Thermal correlation of the spin-½ XY ferromagnet in a field on the two-leg ladder at T = 4

The infinite two-leg ladder has sites A and B in each cell (x). The bonds are A–A(1), A–B, B–B(1) and their translates, where a bare letter means cell 0. Each site has Pauli matrices X, Y, Z, and H is the sum of −XᵢXⱼ − YᵢYⱼ over bonds and −3 Zᵢ over sites. Bound ⟨X₁X₂⟩, where spin 1 is on A and spin 2 is on A(1), in any equilibrium state at temperature T = 4 that has all of H's symmetries.

Bounds are rounded outwards (lower ones down, upper ones up), unless marked "about". Gaps come from the printed numbers.

In equilibrium no local operator a can lower the free energy, which gives the energy–entropy balance ⟨a†[H,a]⟩/T ≥ ⟨a†a⟩ ln(⟨a†a⟩/⟨aa†⟩). The right side is convex, and so at least its tangent (1 + t)⟨a†a⟩ − c⟨aa†⟩ whenever c ≥ eᵗ.

Number the nearby sites 3 = A(−1), 4 = B, 5 = A(2), 6 = B(1). Then [H, X₁] = 2iZ₁Y₂ + 2iZ₁Y₃ + 2iZ₁Y₄ − 6iY₁ and [H, Z₁] = 2iY₁X₂ + 2iY₁X₃ − 2iX₁Y₂ − 2iX₁Y₃ + 2iY₁X₄ − 2iX₁Y₄, and so on. Symmetry, with complex conjugation, reduces the averages needed below to m₁ = ⟨X₁X₂⟩, m₂ = ⟨Z₁Z₂⟩, m₃ = ⟨X₁X₄⟩, m₄ = ⟨X₂X₃⟩, m₅ = ⟨X₂X₄⟩, m₆ = ⟨Z₁⟩ and m₇ = ⟨Z₁Z₄⟩. Each inequality is scaled to whole numbers.

For a lower bound:
a = X₁X₂ + Y₁Y₂ − Z₁Z₂ has ⟨a†a⟩ = 3 + 4m₁ − 2m₂, ⟨aa†⟩ = 3 + 4m₁ − 2m₂ and ⟨a†[H,a]⟩ = 16m₁ + 16m₃ + 16m₄ + 16m₅, and with t = 0, c = 1 gives m₁ + m₃ + m₄ + m₅ ≥ 0.
a = Z₂ − iX₁Y₂ + iY₁X₂ − Z₁ has ⟨a†a⟩ = 4 − 8m₁ − 4m₂, ⟨aa†⟩ = 4 + 8m₁ − 4m₂ and ⟨a†[H,a]⟩ = −16 + 48m₁ + 16m₂ + 16m₃ − 16m₄ − 16m₅, and with t = 1/4, c = 9/7 gives −27 + 226m₁ + 27m₂ + 28m₃ − 28m₄ − 28m₅ ≥ 0.
a = X₂ + iY₂ has ⟨a†a⟩ = 2 − 2m₆, ⟨aa†⟩ = 2 + 2m₆ and ⟨a†[H,a]⟩ = −12 + 8m₁ + 4m₃ + 12m₆, and with t = −1, c = 3/8 gives −9 + 8m₁ + 4m₃ + 15m₆ ≥ 0.
The positive operator (1 − X₁X₄)(1 − Y₁Y₄) gives 1 − 2m₃ − m₇ ≥ 0.
The positive operator (1 − Z₄)(1 − Z₁) gives 1 − 2m₆ + m₇ ≥ 0.
Added with weights 27, 1, 5, 37, 37, these make 2 + 293m₁ + 27m₂ + m₃ − m₄ − m₅ + m₆ ≥ 0. As no m exceeds 1 in size, m₁ ≥ −33/293, about −0.113.

For an upper bound:
a = X₂ + X₁Z₂ + iY₁ + iZ₁Y₂ has ⟨a†a⟩ = 4 − 4m₂, ⟨aa†⟩ = 4 + 4m₂ and ⟨a†[H,a]⟩ = −16m₁ + 16m₃, and with t = 1/4, c = 9/7 gives 1 − 28m₁ + 71m₂ + 28m₃ ≥ 0.
a = Z₂ + iX₁Y₂ − iY₁X₂ − Z₁ has ⟨a†a⟩ = 4 + 8m₁ − 4m₂, ⟨aa†⟩ = 4 − 8m₁ − 4m₂ and ⟨a†[H,a]⟩ = 16 + 48m₁ − 16m₂ + 16m₃ + 16m₄ + 16m₅, and with t = 2, c = 15/2 gives 11 − 36m₁ − 11m₂ + 2m₃ + 2m₄ + 2m₅ ≥ 0.
Added with weights 2, 13, these make 145 − 524m₁ − m₂ + 82m₃ + 26m₄ + 26m₅ ≥ 0. As no m exceeds 1 in size, m₁ ≤ 70/131, about 0.534.

Imposing this for every a on k connected sites, at 12 equally spaced t up to ±2.2, with stationarity and positive density matrices on k + 1 sites, is a semidefinite program. Gaps are relative to a 14-site cluster's uncertified 0.16.
k | shapes of k sites | unknown averages | m₁ ≥ | m₁ ≤ | gap | time
1 | 1 | 5 | −0.186 | 1.000 | 741% | 0.1 s
2 | 2 | 16 | 0.040 | 0.354 | 196% | 0.3 s
3 | 2 | 80 | 0.084 | 0.267 | 114% | 3 s

At k = 3, the range is [−0.699, 0.699] without the balance inequalities, [0.001, 0.380] with only the negative t, [0.065, 0.279] with only the positive t, and [0.074, 0.278] with four t up to ±1.8. Leaving out stationarity changes neither end by as much as 0.001. At other temperatures, with the t spaced to suit, it is [0.052, 0.070] at T = 16, [0.078, 0.146] at T = 8, [0.052, 0.364] at T = 2 and [0.017, 0.374] at T = 1.